Heat-bath dynamics of the paths of a 3-state Markov chain

A doubly infinite sequence of the letters a, b, c is a stationary Markov chain, whose transition matrix is [[2,4,0], [1,1,4], [3,1,2]]/6. At rate 1 each site is redrawn given all the others. Bound the generator's gap Δ in equilibrium.

All bounds are rounded outwards (lower ones down, upper ones up). The percentage width comes from the printed bounds, as does the percentage after “at least”, which is rounded down.

Minus the generator is H = Σhᵢ, with projectors hᵢ = 1 − (conditional average over site i). In each context, with a dot for that site, the odds of a:b:c are
1:1:0 in a·a
2:1:0 in a·b
2:1:12 in b·a
4:1:4 in b·b
0:1:2 in b·c
6:1:6 in c·a
12:1:2 in c·b
0:1:1 in c·c
Elsewhere its value is forced.
The moves connect all fillings of 2 or more sites, so only constants are invariant.

Path coupling gives Δ ≥ κ if a one-site difference between two copies always heals faster, by κ, than it spreads. The same update rule extends to forbidden configurations, so the copies may pass through those. The difference heals at rate 1, and spreads at the total variation by which it shifts a neighbour's law. When the site beyond is a, b, c, that is:
difference | left | right | worst total
a/b | 1/6, 16/45, 22/65 | 4/5, 4/9, 2/3 | 52/45
a/c | 1/2, 4/15, 6/13 | 6/13, 4/15, 1/2 | 1
b/c | 2/3, 4/9, 4/5 | 22/65, 16/45, 1/6 | 52/45
So κ = 1 − 52/45 = −7/45, which fails.

On 2 free sites (in parentheses) between fixed ones, the slowest blocks of H are
a(aa,ab,ba,bb,bc)a (and 1 more with this spectrum): [[30,−15,−15,0,0], [−15,25,0,−10,0], [−15,0,41,−2,−24], [0,−20,−4,48,−24], [0,0,−4,−2,6]]/30, characteristic polynomial x(x − 1)(x − 2)(36x² − 72x + 19), eigenvalues 0, (6 − √17)/6, 1, (6 + √17)/6, 2
a(ab,bb,bc)c: [[1,−1,0], [−2,4,−2], [0,−1,1]]/3, eigenvalues 0, 1/3, 5/3
c(aa,ab,ba,bb,bc,ca,cb,cc)a: [[405,−195,−30,0,0,−180,0,0], [−195,273,0,−26,0,0,−52,0], [−180,0,698,−26,−312,−180,0,0], [0,−312,−52,728,−312,0,−52,0], [0,0,−52,−26,273,0,0,−195], [−180,0,−30,0,0,420,−30,−180], [0,−312,0,−26,0,−180,698,−180], [0,0,0,0,−195,−180,−30,405]]/390, characteristic polynomial x(x − 2)³(195x² − 298x + 76)(195x² − 482x + 260), eigenvalues 0, 0.324, 0.795, 1.20, 1.68, …

A short certificate, checked exactly, is M = 0.5{h₁,h₂} + 0.5{h₂,h₃} + {h₁,h₃} + ΣᵢΣ_P aᵢ(P) Pᵢ ≥ 0, where h = ΣP, with one projector P for each context:
context | a₁, a₂, a₃ | 1 − Σa
a·a | 0.25, 0.5, 0.17 | 0.08
a·b | 0.4, 0.45, 0.07 | 0.08
b·a | 0.05, 0.5, 0.37 | 0.08
b·b | 0.35, 0.25, 0.32 | 0.08
b·c | 0.1, 0.4, 0.42 | 0.08
c·a | 0.22, 0.5, 0.2 | 0.08
c·b | 0.35, 0.5, 0.07 | 0.08
c·c | 0.2, 0.5, 0.22 | 0.08
The anticommutators have total weight 1 at each distance up to 2, as in H², and farther terms commute and have products ≥ 0. So the translates of M add up to at most H² − 0.08H, and Δ ≥ 0.08.

The transfer matrix on a, b, c is [[2,4,0], [1,1,4], [3,1,2]]/6. From (x − 1)(6x² + x + 1) = 0 its top eigenvalue is 1, with eigenvector (1, 1, 1). So P(aa) = 1/9, P(ab) = 2/9, P(ba) = 1/18, P(bb) = 1/18, P(bc) = 2/9, P(ca) = 1/6, P(cb) = 1/18, P(cc) = 1/9.

Upper bounds. A test function Σₓe^(ikx)uₓ gives Δ ≤ f/S, its Dirichlet form over its variance, per site. Below, [w] is 1 where the string w occurs and 0 elsewhere. For u = [b] at k = 2π/3, f sums probability × rate × |change|² over one direction of each move that contributes: a(b→a)a 1/27 × 1/2 × 1; a(b→a)b 1/27 × 2/3 × 1; b(b→a)a 1/108 × 2/15 × 1; b(b→a)b 1/108 × 4/9 × 1; b(c→b)a 1/9 × 1/15 × 1; b(c→b)b 1/27 × 1/9 × 1; b(c→b)c 2/27 × 1/3 × 1; c(b→a)a 1/108 × 6/13 × 1; c(b→a)b 1/108 × 4/5 × 1; c(c→b)a 1/18 × 1/13 × 1; c(c→b)b 1/54 × 1/15 × 1; c(c→b)c 1/27 × 1/2 × 1. S is the Fourier sum of the covariances at all distances. The best few distinct bounds from each length of string, with k the best multiple of π/2 or π/3 for each u:
u | mean | covariance at distance 0, 1, … | k | S | f | Δ ≤
[a] | 1/3 | 2/9, 0, −1/27 | π/2 | 4/13 | 0.132 | 0.429
[b] | 1/3 | 2/9, −1/18, −1/36 | 2π/3 | 1/3 | 0.1205 | 0.362
[a] − [b] | 0 | 2/3, −1/9, −5/54 | 2π/3 | 14/15 | 1309/3510 | 187/468
[a] − [c] | 0 | 2/3, 1/18, −13/108 | π/2 | 37/39 | 11/27 | 143/333
[ab] | 2/9 | 14/81, −4/81, −2/81 | π/2 | 238/1053 | 269/2430 | 0.490
[ca] | 1/6 | 5/36, −1/36, −1/36 | π/2 | 47/234 | 61/585 | 122/235
[abc] | 4/27 | 92/729, −16/729, −16/729 | 2π/3 | 140/729 | 1064/10935 | 38/75
[bca] | 1/9 | 8/81, −1/81, −1/81 | 2π/3 | 61/405 | 331/4212 | 0.522
Optimizing u on 2, 3, 4, 5, 6 sites (5, 13, 34, 89, 233 parameters, 0.4 s) gives Δ ≤ 0.229, 0.2200, 0.2186, 0.2184, 0.2184 at k = 9π/16.

Lower bounds. Let εₘ be the least nonzero level of m consecutive terms with the worst fixed boundary. Terms more than 1 apart commute, so their products are ≥ 0, and ‖h‖ ≤ 1. Squaring the block and adding its translates, as Knabe did, then gives Δ ≥ (mεₘ − 1)/(m − 1). Gosset and Mozgunov's weights j(m + 1 − j) on the terms give (28/27)(ε₆ − 3/28) at m = 6. More flexibly, a semidefinite program makes Σᵢⱼhᵢhⱼ/(m − |i − j|) − γΣhᵢ/m + Y⊗1 − 1⊗Y ≥ 0 on the block, where Y acts on the excited states of m − 1 terms, within each class of strings that they connect. Over all translates Y cancels and only distant products are missing, so H² ≥ γH and Δ ≥ γ.
m | largest matrix | εₘ ≥ | that boundary | Knabe | Gosset–Mozgunov | unknowns in Y | γ | seconds
2 | 8 | 0.3128 | a…a | none | none | 16 | 0.0592 | 0.06
3 | 21 | 0.2579 | c…a | none | none | 155 | 0.192 | 0.09
4 | 55 | 0.2542 | a…c | 0.0056 | 0.0645 | 1180 | 0.2122 | 0.8
5 | 144 | 0.2398 | a…a | 0.0497 | 0.106 | 8394 | 0.2158 | 94
6 | 377 | 0.2360 | c…a | 0.0832 | 0.133 | – | not run | 0.5

What mattered at m = 4. Each version of that inequality is limited by a worst block state (uncertified), whose products at distance 0, 1, … add up to about the best γ, in units of its energy. With Y = 0 it has 21, 29, 29, 21% of its energy on successive terms, whereas Y forces equal shares.
version | % of its energy in the leading contexts | products by distance | γ
Y = 0 | a·b: 19, b·c: 19, b·a: 15, c·b: 15, the rest: 32 | 1.0000, −1.0034, 0.0182, 0.0029 | 0.0177
no products beyond distance 1 | c·a: 20, b·a: 16, c·b: 16, a·b: 11, the rest: 37 | 1.000, −0.863 | 0.136
full | c·a: 15, b·a: 14, c·b: 14, a·b: 14, the rest: 43 | 1.000, −0.818, 0.026, 0.004 | 0.2122

So 0.2158 ≤ Δ ≤ 0.2184, a width of 1.2% of the upper bound. The level ε₆ exceeds Δ by at least 8.0%.